A bulk exciton with Rashba coupling in both bands

In effective atomic units, H = ½p² + 0.75(σ_xp_y − σ_yp_x) − 0.1(τ_xp_y − τ_yp_x) − 1/r describes the relative motion at zero total momentum, with Pauli matrices σ and τ for the two carriers and no exchange. Enclose E, the lowest level with J_z = L_z + (σ_z + τ_z)/2 = 0, odd parity under x → −x combined with σ_xτ_x and odd parity in z, in the 3D continuum.

Bounds are rounded outwards (lower ones down, upper ones up). Gaps and percentages come from the printed numbers.

The mirror parity makes the two helicities opposite, so the couplings subtract. Without the attraction, H₀ has in this sector the lowest band ½p² − √((0.85p_y)² + (0.85p_x)²). Its minimum is at |p| = 0.85, where the energy is E₀ = −0.85²/2 = −0.36125. Below, a label (m, spin) stands for its normalized projection on the mirror sector.

Absorbing the coupling into a matrix gauge field costs at most (0.7225 + 0.7225)/2, so the diamagnetic inequality in z > 0 gives E ≥ −0.125 − 0.7225 = −0.8475. Giving 0.185p² to the attraction puts its lowest level in this sector, n = 2, at −0.125/0.37. Then the band of H₀ − 0.185p² starts at −0.85²/1.26 = −289/504. Together, E ≥ −0.9113. From above, the trial function r e^(−λr) with nℓ, m, spin = 2p, 0, ↑↓ has ⟨H⟩ = 0.5λ² − 0.5λ, and λ = 0.5 gives E ≤ −0.125.

To prove E ≥ ε, show that H − ε has no negative eigenvalue. For a share t of the kinetic energy, write H − ε = [t(p² + λ²)/2 − 1/r] + W. The bracket is diagonal in the Sturmians, which are Coulomb functions with the common exponent λ and ⟨1/r⟩ = 1. Its entries are tλn − 1, with n = radial nodes + ℓ + 1, so only the first few are negative. If W ≥ 0, then W ≥ WP(PWP)⁻¹PW for any projector P (Aronszajn), and with P on a few Sturmians that leaves a finite matrix. For one function φ, with w = ⟨s, Wφ⟩ on each Sturmian s, the determinant changes sign, so that one negative eigenvalue is lifted, if ⟨φ, Wφ⟩ + Σw²/(tλn − 1) < 0. Sturmians left out of a table have w = 0.

Take t = 0.32, λ = 1.2 and ε = −0.77. Then the band of H₀ − 0.16p² starts at −0.85²/1.36 = −0.53125. That is at least ε + tλ²/2 = −0.5396, so W ≥ 0. For the single Sturmian φ with nℓ, m, spin = 2p, 0, ↑↓,
  Wφ = [1.632/r + 0.05 + 0.75(σ_xp_y − σ_yp_x) − 0.1(τ_xp_y − τ_yp_x)]φ.
The table has each operator's element between s and φ at λ = 1. By scaling, w is their sum with the weights 0.05/1.2 ≈ 0.041667, 0.75 and −0.1, plus 1.632 for s = φ.
s (nℓ, m, spin) | overlap | σ_xp_y − σ_yp_x | τ_xp_y − τ_yp_x | w | tλn − 1 | w²/(tλn − 1)
2p, 0, ↑↓ | 2 | 0 | 0 | 1.715 | −0.232 | −12.68
3p, 0, ↑↓ | −1 | 0 | 0 | −0.04167 | 0.152 | 0.011
3d, 1, ↓↓ | 0 | −√2 | √2 | −1.202 | 0.152 | 9.505
The last column and ⟨φ, Wφ⟩ = 1.715 add up to −1.4 < 0. That lifts the bracket's only negative entry, so E ≥ −0.77.

Now P takes all Sturmians with n ≤ N. The upper bound is Rayleigh–Ritz's in the same shells, with its own λ, and both are checked in interval arithmetic.
N | functions | λ | t | lower | upper | gap/binding | seconds, given λ
2 | 1 | 1.3 | 0.3 | −0.77 | −0.12 | 3.4 | 0.008
3 | 3 | 1.2 | 0.26 | −0.68 | −0.41 | 1.4 | 0.008
4 | 6 | 1.1 | 0.24 | −0.621 | −0.488 | 0.70 | 0.008
6 | 15 | 1.1 | 0.194 | −0.566 | −0.539 | 0.14 | 0.01
8 | 28 | 1.1 | 0.18 | −0.5526 | −0.5483 | 0.023 | 0.009
11 | 55 | 1.1 | 0.18 | −0.550166 | −0.549987 | 9.5e-4 | 0.01
15 | 105 | 1.1 | 0.18 | −0.55007578 | −0.5500736 | 1.2e-5 | 0.02
21 | 210 | 1.1 | 0.18 | −0.5500748115 | −0.5500748094 | 1.1e-8 | 0.04
The binding energy obeys 0.1888248094 ≤ E₀ − E ≤ 0.1888248115, and relative gaps use its lower end. The earlier lower bounds fall short of the best upper one by 158% (diamagnetic inequality), 191% (shared kinetic energy) and 116% (one-function projection).

Perturbation theory from −1/8 adds −0.7225 (ℓ = 2) at second order. Its total, −0.848, is below the best lower bound by 158% of the binding energy.

Keeping only the lowest angular momenta, at N = 15 and the same λ, with t searched afresh:
max ℓ | its weight in ψ at N = 21 (uncertified) | lower | upper
1 | 0.2777 | −0.77 | −0.12
2 | 0.3388 | −0.68 | −0.42
3 | 0.1936 | −0.621 | −0.495
4 | 0.1119 | −0.585 | −0.529
5 | 0.0459 | −0.566 | −0.5413

The best Ritz function's moments (uncertified), with the first trial's in brackets, are ⟨1/r⟩ ≈ 0.341 (0.250), ⟨r⟩ ≈ 3.65 (5.00), ⟨σ_xp_y − σ_yp_x⟩ ≈ −0.893 (0), ⟨τ_xp_y − τ_yp_x⟩ ≈ 0.893 (0) and ⟨σ·τ⟩ ≈ −1.10 (−3.00).

Varying a factor on the coupling:
factor | E₀ | binding at least | at most
0.3 | −0.03251 | 0.14513 | 0.14514
0.7 | −0.1770 | 0.17496 | 0.17497
1 | −0.36125 | 0.18882 | 0.18883
1.4 | −0.7081 | 0.20014 | 0.20015

The sector's lowest level of H + g(σ_xp_y − σ_yp_x) is concave in g, and its slope is the mean ⟨σ_xp_y − σ_yp_x⟩. So the chords between lower bounds at ±g and E ≤ −0.5500748094 enclose that mean.
g | lower at g | lower at −g | mean ≥ | ≤
0.2 | −0.7474686680 | −0.3897332022 | −0.99 | −0.80
0.02 | −0.5681291889 | −0.5323912319 | −0.903 | −0.884
0.002 | −0.5518635455 | −0.5482897855 | −0.8944 | −0.8925